Quantum Max Cut on a strip of 10 edge-sharing triangles, with weights

On 12 qubits, hᵢⱼ = (1 − SWAPᵢⱼ)/2 projects on a singlet. Bound the top eigenvalue λ of Σ w hᵢⱼ over the 21 edges:
w = 3 on 2–4, 9–11
w = 2 on 1–2, 1–3, 3–4, 3–5, 6–7, 8–10, 9–10, 10–12, 11–12
w = 1 on 2–3, 4–5, 4–6, 5–6, 5–7, 6–8, 7–8, 7–9, 8–9, 10–11

Bounds are rounded outwards (lower ones down, upper ones up). Percentages come from the printed bounds, and the share of λ that the matching achieves is rounded down.

Any state's score bounds λ from below. A maximum cut, {1,4,5,8,9,12} | {2,3,6,7,10,11}, misses 2–3, 4–5, 6–7, 8–9, 10–11, and scores 28/2 as a product state. Singlets on the matching 1–3, 2–4, 6–7, 9–11, 10–12 leave 1/4 on the other edges, and score 12 + 22/4 = 17.5.

From above, a star of d edges has Σh ≤ (d+1)/2, so the positive parts of 2⟨h⟩ − 1 form a fractional matching. Its dual, yᵢ + yⱼ ≥ w with y = 2 on {2,3,10,11} and 1 on {4,6,7,9} (0 elsewhere), gives λ ≤ (34 + 12)/2 = 23.

Squares of Hermitian operators are nonnegative, and expand by h² = h and {hᵢⱼ, hᵢₖ} = (hᵢⱼ + hᵢₖ − hⱼₖ)/2. Images are under (1 12)(2 11)(3 10)(4 9)(5 8)(6 7).
  (10 − 6h₁,₂ − 2h₂,₃ − 7h₂,₄)² = 100 − 57h₁,₂ − 23h₂,₃ − 63h₂,₄ − 6h₁,₃ − 21h₁,₄ − 7h₃,₄, weight 9, 2 images
  (6 − 3h₁,₃ − 2h₃,₄ − 4h₃,₅)² = 36 − 18h₁,₃ − 13h₃,₄ − 22h₃,₅ − 3h₁,₄ − 6h₁,₅ − 4h₄,₅, weight 25, 2 images
  (5 − 3h₂,₄ − (h₃,₄ + h₄,₅) − 2h₄,₆)² = 25 − 15h₂,₄ − 6(h₃,₄ + h₄,₅) − 11h₄,₆ − 1.5(h₂,₃ + h₂,₅) − 3h₂,₆ − 0.5h₃,₅ − (h₃,₆ + h₅,₆), weight 20, 2 images
  (5 − 3h₂,₄ − 2(h₃,₄ + h₄,₆) − h₄,₅)² = 25 − 13.5h₂,₄ − 10(h₃,₄ + h₄,₆) − 5.5h₄,₅ − 3(h₂,₃ + h₂,₆) − 1.5h₂,₅ − (h₃,₅ + h₅,₆) − 2h₃,₆, weight 6, 2 images
  (2 − (h₄,₆ + h₆,₇ + h₆,₈))² = 4 − 2(h₄,₆ + h₆,₇ + h₆,₈) − 0.5(h₄,₇ + h₄,₈ + h₇,₈), weight 17, 2 images
  (3 − 2(h₁,₂ + h₁,₃ + h₂,₃))² = 9 − 6(h₁,₂ + h₁,₃ + h₂,₃), weight 20, 2 images
  (3 − 2(h₃,₄ + h₃,₅ + h₄,₅))² = 9 − 6(h₃,₄ + h₃,₅ + h₄,₅), weight 11, 2 images
  (3 − 2(h₅,₆ + h₅,₇ + h₆,₇))² = 9 − 6(h₅,₆ + h₅,₇ + h₆,₇), weight 47, 2 images
The weighted sum is ≥ 0, with constant 2×9×100 + 2×25×36 + 2×20×25 + 2×6×25 + 2×17×4 + 2×20×9 + 2×11×9 + 2×47×9 = 6440. Dropping non-edges, each coefficient of −h should reach 316w:
  1–2, 11–12: 9×57 + 20×6 = 633
  1–3, 10–12: 9×6 + 25×18 + 20×6 = 624, short by 8 each
  2–3, 10–11: 9×23 + 20×1.5 + 6×3 + 20×6 = 375
  2–4, 9–11: 9×63 + 20×15 + 6×13.5 = 948
  3–4, 9–10: 9×7 + 25×13 + 20×6 + 6×10 + 11×6 = 634
  3–5, 8–10: 25×22 + 20×0.5 + 6×1 + 11×6 = 632
  4–5, 8–9: 25×4 + 20×6 + 6×5.5 + 11×6 = 319
  4–6, 7–9: 20×11 + 6×10 + 17×2 = 314, short by 2 each
  5–6, 7–8: 20×1 + 6×1 + 17×0.5 + 47×6 = 316.5
  5–7, 6–8: 17×2 + 47×6 = 316
  6–7: 2×17×2 + 2×47×6 = 632
Since h ≤ 1, λ ≤ (6440 + 20)/316 < 20.4431.

Diagonalization certifies 19.4344 ≤ λ ≤ 19.4345. Measured from the lower end, the stars are 18% off and these squares 5.2%. At level k of a hierarchy, a semidefinite program finds the best sum of squares of degree-k polynomials in Paulis or swaps:
  Pauli level 1 (36 moments): λ ≤ 25.7122, 32% off
  swap level 1 (801 moments, 0.3 s): λ ≤ 19.6607, 1.2% off
  Pauli level 2 (801 moments, 0.7 s): λ ≤ 19.4883, 0.28% off

Uncertified ⟨h⟩ at swap level 1 (in brackets, the top eigenstate), for one edge of each symmetry class: 0.64 (0.64) on 1–2, 0.71 (0.69) on 1–3, 0.08 (0.08) on 2–3, 0.83 (0.84) on 2–4, 0.50 (0.53) on 3–4, 0.69 (0.70) on 3–5, 0.17 (0.11) on 4–5, 0.53 (0.46) on 4–6, 0.48 (0.67) on 5–6, 0.41 (0.09) on 5–7, 0.60 (0.67) on 6–7. The relaxation puts 7.621 on the 21 pairs within {1…7}, where a total spin ≥ 1/2 allows (7 − 1)(7 + 3)/8 = 7.5. That constraint with its symmetry images gives 19.5803, closing 36% of the gap.

Total spin 6 scores 0. For each lower total spin S, the top eigenvalue, and its bound from swap level 1 with ⟨hS²⟩ = S(S+1)⟨h⟩ imposed:
  S = 5, irrep [11,1], dimension 12 − 1 = 11: 5.281; bound 5.509
  S = 4, irrep [10,2], dimension 66 − 12 = 54: 10.534; bound 10.723
  S = 3, irrep [9,3], dimension 220 − 66 = 154: 13.795; bound 14.703
  S = 2, irrep [8,4], dimension 495 − 220 = 275: 16.891; bound 17.660
  S = 1, irrep [7,5], dimension 792 − 495 = 297: 19.332; bound 19.468
  S = 0, irrep [6,6], dimension 924 − 792 = 132: 19.434; bound 19.599
Only S = 0 and 1 have bounds reaching λ.

By the printed squares alone, the matching achieves 17.5/20.4431 ≥ 85.6% of λ.